Building the Kantorovich potential of four electrons on 8 sites of a triangular lattice

A finite lattice model has four electrons, at most one per site. Along two unit vectors at 60°, the sites are A (2,0), B (3,0), C (0,1), D (1,1), E (2,1), F (0,2), G (1,2), H (2,2):

     A B
  C D E
   F G H

The screened pair energy 100 exp(−r/3)/r is rounded to w = 72, 32, 26, 16 at squared distances r² = 1, 3, 4, 7. The mean occupations are ρ = A 0.6, B 0.2, C 0.5, D 0.3, E 0.6, F 0.7, G 0.4, H 0.7. A plan is a mixture of configurations (lists of occupied sites) with these means, and V is the least mean repulsion of any plan. No quantum state with these occupations has less.

The pair energies are
   B  C  D  E  F  G  H
A 72 32 72 72 26 32 26
B    16 32 72 16 26 32
C       72 26 72 32 16
D          72 72 72 32
E             32 72 72
F                72 26
G                   72

Given any potential u on the sites, call a configuration's repulsion minus its sum of u its net energy. If c is the lowest of the 70 net energies, averaging gives V ≥ c + Σ u_i ρ_i. Start from the Hartree potential Σ_{j≠i} w_ij ρ_j, rounded: u = A 144, B 148, C 134, D 230, E 194, F 143, G 206, H 130. The lowest is BCDG, with c = 250 − 148 − 134 − 230 − 206 = −468, so V ≥ −468 + 641.9 = 173.9.

If every lowest configuration has at most k electrons in a set S, but ρ(S) > k, raising u on S by δ gains δ(ρ(S) − k), until a fuller configuration ties. Each step scans many sets for an S with a large gain. It lists the configurations that are lowest, then one that ties with them soonest and its present net energy. A site written twice counts double, and is raised by 2δ.
1. S = ACEFH has ρ = 3.1 but gets 1 from BCDG. BCDH has 2 there, at 200 − 148 − 134 − 230 − 130 = −442, so δ = 26. Now u = (170, 148, 160, 230, 220, 169, 206, 156), c = −494, V ≥ 228.5.
2. S = ABCEFH has ρ = 3.3 but gets at most 3 from BCDG, BCDH. BCEF has 4 there, at 234 − 148 − 160 − 220 − 169 = −463, so δ = 31. Now u = (201, 179, 191, 230, 251, 200, 206, 187), c = −587, V ≥ 237.8.
3. S = FG has ρ = 1.1 but gets at most 1 from BCDH, BCEF. AEFG has 2 there, at 306 − 201 − 251 − 200 − 206 = −552, so δ = 35. Now u = (201, 179, 191, 230, 251, 235, 241, 187), c = −622, V ≥ 241.3.
4. S = ACDGH has ρ = 2.5 but gets at most 2 from AEFG, BCEF. ACEG has 3 there, at 266 − 201 − 191 − 251 − 241 = −618, so δ = 4. Now u = (205, 179, 195, 234, 251, 235, 245, 191), c = −630, V ≥ 243.3.
5. S = CFH has ρ = 1.9 but gets 1 from ACEG, AEFG. ACFH has 3 there, at 198 − 205 − 195 − 235 − 191 = −628, so δ = 2/2 = 1. Now u = (205, 179, 196, 234, 251, 236, 245, 192), c = −631, V ≥ 244.2.
6. S = GH has ρ = 1.1 but gets 1 from ACEG, ACFH, AEFG, BDFH, CEFH. ACGH has 2 there, at 210 − 205 − 196 − 245 − 192 = −628, so δ = 3. Now u = (205, 179, 196, 234, 251, 236, 248, 195), c = −634, V ≥ 244.5.
7. S = ADEH has ρ = 2.2 but gets 2 from ACEG, ACFH, ACGH, AEFG, BDFH, CEFH. AEFH has 3 there, at 254 − 205 − 251 − 236 − 195 = −633, so δ = 1. Now u = (206, 179, 196, 235, 252, 236, 248, 196), c = −636, V ≥ 244.7.
8. S = ACDDEFGH has ρ = 4.1 but gets 4 from ACEG, ACFH, ACGH, AEFG, AEFH, BDFH, CEFH. ADFH has 5 there, at 254 − 206 − 235 − 236 − 196 = −619, so δ = 17. Now u = (223, 179, 213, 269, 269, 253, 265, 213), c = −704, V ≥ 246.4.

The lowest configurations can now be mixed into ρ, and such a plan attains the bound:
probability | configuration | repulsion | sum of u
0.2 | ACEG | 32 + 72 + 32 + 26 + 32 + 72 = 266 | 970
0.2 | BDFH | 32 + 16 + 32 + 72 + 32 + 26 = 210 | 914
0.2 | CEFH | 26 + 72 + 16 + 32 + 72 + 26 = 244 | 948
0.1 | ACGH | 32 + 32 + 26 + 32 + 16 + 72 = 210 | 914
0.1 | ADFH | 72 + 26 + 26 + 72 + 32 + 26 = 254 | 958
0.1 | AEFG | 72 + 26 + 32 + 32 + 72 + 72 = 306 | 1010
0.1 | AEFH | 72 + 26 + 26 + 32 + 72 + 26 = 254 | 958
Hence V = 0.2·266 + 0.2·210 + 0.2·244 + 0.1·210 + 0.1·254 + 0.1·306 + 0.1·254 = 246.4, which is 74.46 below the mean field, Σ_{i<j} w_ij ρ_i ρ_j = 320.86. Relative to that 74.46, the gap was 97% initially, 12% after step 2, 4.2% after step 4, 2.6% after step 6 and 2.3% after step 7.

Other starting points would have given:
trial potential | u, rounded | lowest | V ≥ | gap
zero | 0, 0, 0, 0, 0, 0, 0, 0 | BCFH | 178 | 92%
the Fermi–Amaldi potential, 3/4 of Σ_{j≠i} w_ij ρ_j | 108, 111, 101, 173, 145, 107, 155, 97 | BCDG | 191.2 | 74%
the potential of ρ less the one unit of charge nearest the site (its own first) | 116, 90, 98, 180, 165, 121, 163, 108 | BDFH | 226.1 | 27%